Testing a local energy checked on a grid for a cosh-type well on the line

(a) A particle on the line has H = −d²/dx² + V with V = 4 cosh⁴x − 20 sech²x (ħ²/2m = 1). E₀ is its lowest energy. The ground state has no node, so work among even states. Put y = sech²x ∈ (0, 1], so that y′ = −2y tanh x, tanh²x = 1 − y and V = 4/y² − 20y. Let C be the least value of Hξ/ξ at y = 1/2, 3/4 and 1, where ξ > 0 has −ξ′/ξ = (2/y + 3) tanh x. Prove or refute the claim E₀ ≥ C.
(b) As in (a), with V = 4 cosh⁴x − 36 sech²x (which becomes 4/y² − 36y) and −ξ′/ξ = (15/2 − 1/y) tanh x.
(c) As in (a), with V = 4 cosh⁴x − 60 sech²x (which becomes 4/y² − 60y) and −ξ′/ξ = (12 − 4/y) tanh x.

Bounds are rounded outwards (lower ones down, upper ones up). Gaps and percentages come from the rounded numbers as printed.

(a) The local energy is 4/y² − 20y + (4/y − 2 + 3y) − (4/y² + 8/y − 3 − 9y) = −4/y + 1 − 8y, with the values
  y = 1/2: −8 + 1 − 4 = −11
  y = 3/4: −16/3 + 1 − 6 = −31/3
  y = 1: −4 + 1 − 8 = −11
so C = −11. But at y = 1/4 it is −16 + 1 − 2 = −17, which is lower, so Barta's inequality with ξ does not give C.

For real W(x), integrating ‖ψ′ + Wψ‖² by parts gives H = A†A + U, with A = d/dx + W and U = V + W′ − W². As A†A ≥ 0, E₀ ≥ inf U, and a number lies under U if the difference can be written with no negative term. With W = (a/y + b) tanh x, U = (4 − a²)/y² + (a² − 2ab + 2a)/y + 2ab − b² − a + (b² + b − 20)y, and inf U is largest near a = 1.54 and b = 3.68. For W = (8/(5y) + 18/5) tanh x,
  W′ = 16/(5y) − 8/5 + 18y/5 and W² = 64/(25y²) + 224/(25y) + 36/25 − 324y/25
  U = 36/(25y²) − 144/(25y) − 76/25 − 86y/25
  y²(U + 54/5) = 36/25 − 144y/25 + 194y²/25 − 86y³/25 = (1 − y)[(81/25)(y − 2/3)² + y²/5] ≥ 0
so E₀ ≥ −54/5 = −10.8. That exceeds C, so the claim is true here.

Upper bound. The mean energy of any trial state is at least E₀. The state ψ = (sech x)^a has ⟨yⁿ⁺¹⟩/⟨yⁿ⟩ = 2(a + n)/(2a + 2n + 1), and kinetic energy a²/(2a + 1). So ⟨H⟩ = a²/(2a + 1) + (2a − 1)(2a − 3)/((a − 1)(a − 2)) − 40a/(2a + 1), which has a minimum near a = 5.83, and a = 6 gives E₀ ≤ 36/13 + 99/20 − 240/13 = −2793/260 < −10.742.

A more flexible state does better. Take ψ = (1 − y/2)φ with φ = sech⁷x, so that ψ′/φ = (9y/2 − 7) tanh x. Averaging over the normalized φ², ⟨yⁿ⁺¹⟩/⟨yⁿ⟩ = 2(n + 7)/(2n + 15), so ⟨1/y²⟩ = 143/120, ⟨1/y⟩ = 13/12, ⟨y⟩ = 14/15, ⟨y²⟩ = 224/255 and ⟨y³⟩ = 1344/1615. Then
  norm = ⟨1 − y + y²/4⟩ = 1 − 14/15 + 56/255 = 73/255
  kinetic = ⟨49 − 112y + 333y²/4 − 81y³/4⟩ = 49 − 1568/15 + 6216/85 − 27216/1615 = 721/969
  potential = ⟨4/y² − 4/y + 1 − 20y + 20y² − 5y³⟩ = 143/30 − 13/3 + 1 − 56/3 + 896/51 − 1344/323 = −12357/3230
and E₀ ≤ (721/969 − 12357/3230)/(73/255) = −29861/2774 < −10.764.

So −10.800 ≤ E₀ ≤ −10.764, a gap of 0.69% of the zero-point energy (5.23). Numerically (uncertified) E₀ ≈ −10.7703. On the same scale the lower bound misses it by 0.57%, and the upper bounds −10.742 and −10.764 by 0.54% and 0.12%. C = −11 lies below the numerical E₀ by 4.4% of that scale.

(b) The local energy is 4/y² − 36y + (−2/y + 1 + 15y/2) − (1/y² − 16/y + 285/4 − 225y/4) = 3/y² + 14/y − 281/4 + 111y/4, with the values
  y = 1/2: 12 + 28 − 281/4 + 111/8 = −131/8
  y = 3/4: 16/3 + 56/3 − 281/4 + 333/16 = −407/16
  y = 1: 3 + 14 − 281/4 + 111/4 = −51/2
so C = −51/2 = −25.5. But at y = 4/5 it is 75/16 + 35/2 − 281/4 + 111/5 = −2069/80, which is lower, so Barta's inequality with ξ does not give C.

The state ψ = (sech x)^a has ⟨yⁿ⁺¹⟩/⟨yⁿ⟩ = 2(a + n)/(2a + 2n + 1), and kinetic energy a²/(2a + 1). So ⟨H⟩ = a²/(2a + 1) + (2a − 1)(2a − 3)/((a − 1)(a − 2)) − 72a/(2a + 1), which has a minimum near a = 6.80, and a = 7 gives E₀ ≤ 49/15 + 143/30 − 168/5 = −767/30 < −25.566. That is less than C, so the claim is false.

A valid lower bound. With W = a tanh x, U = 4/y² − a² + (a² + a − 36)y, and inf U is largest near a = 6.31. For W = (19/3) tanh x,
  W′ = 19y/3 and W² = 361/9 − 361y/9
  U = 4/y² − 361/9 + 94y/9
  y²(U + 129/5) = 4 − 644y²/45 + 94y³/9 = (y − 9/10)²(112/45 + 94y/9) + 2(y − 199/200)² + 79/20000 ≥ 0
so E₀ ≥ −129/5 = −25.8.

So −25.800 ≤ E₀ ≤ −25.566, a gap of 3.6% of the zero-point energy (6.42). Numerically (uncertified) E₀ ≈ −25.5793. On the same scale the lower bound misses it by 3.4%, and the upper by 0.21%. C = −25.5 lies above the numerical E₀ by 1.2% of that scale.

(c) The local energy is 4/y² − 60y + (−8/y + 4 + 12y) − (16/y² − 112/y + 240 − 144y) = −12/y² + 104/y − 236 + 96y, with the values
  y = 1/2: −48 + 208 − 236 + 48 = −28
  y = 3/4: −64/3 + 416/3 − 236 + 72 = −140/3
  y = 1: −12 + 104 − 236 + 96 = −48
so C = −48. But at y = 1/8 it is −768 + 832 − 236 + 12 = −160, which is lower, so Barta's inequality with ξ does not give C.

The state ψ = (sech x)^a has ⟨yⁿ⁺¹⟩/⟨yⁿ⟩ = 2(a + n)/(2a + 2n + 1), and kinetic energy a²/(2a + 1). So ⟨H⟩ = a²/(2a + 1) + (2a − 1)(2a − 3)/((a − 1)(a − 2)) − 120a/(2a + 1), which has a minimum near a = 8.16, and a = 8 gives E₀ ≤ 64/17 + 65/14 − 960/17 = −11439/238 < −48.0630. That is less than C, so the claim is false.

A valid lower bound. With W = (a/y + b) tanh x, U = (4 − a²)/y² + (a² − 2ab + 2a)/y + 2ab − b² − a + (b² + b − 60)y, and inf U is largest near a = 0.960 and b = 6.97. For W = (19/(20y) + 279/40) tanh x,
  W′ = 19/(10y) − 19/20 + 279y/40 and W² = 361/(400y²) + 247/(20y) + 56637/1600 − 77841y/1600
  U = 1239/(400y²) − 209/(20y) − 58157/1600 − 6999y/1600
  y²(U + 1923/40) = 1239/400 − 209y/20 + 18763y²/1600 − 6999y³/1600 = (1 − y)[(6999/1600)(y − 5882/6999)² + 557/69990] ≥ 0
so E₀ ≥ −1923/40 = −48.075.

So −48.0750 ≤ E₀ ≤ −48.0630, a gap of 0.15% of the zero-point energy (7.93). Numerically (uncertified) E₀ ≈ −48.06779. On the same scale the lower bound misses it by 0.091%, and the upper by 0.060%. C = −48 lies above the numerical E₀ by 0.85% of that scale.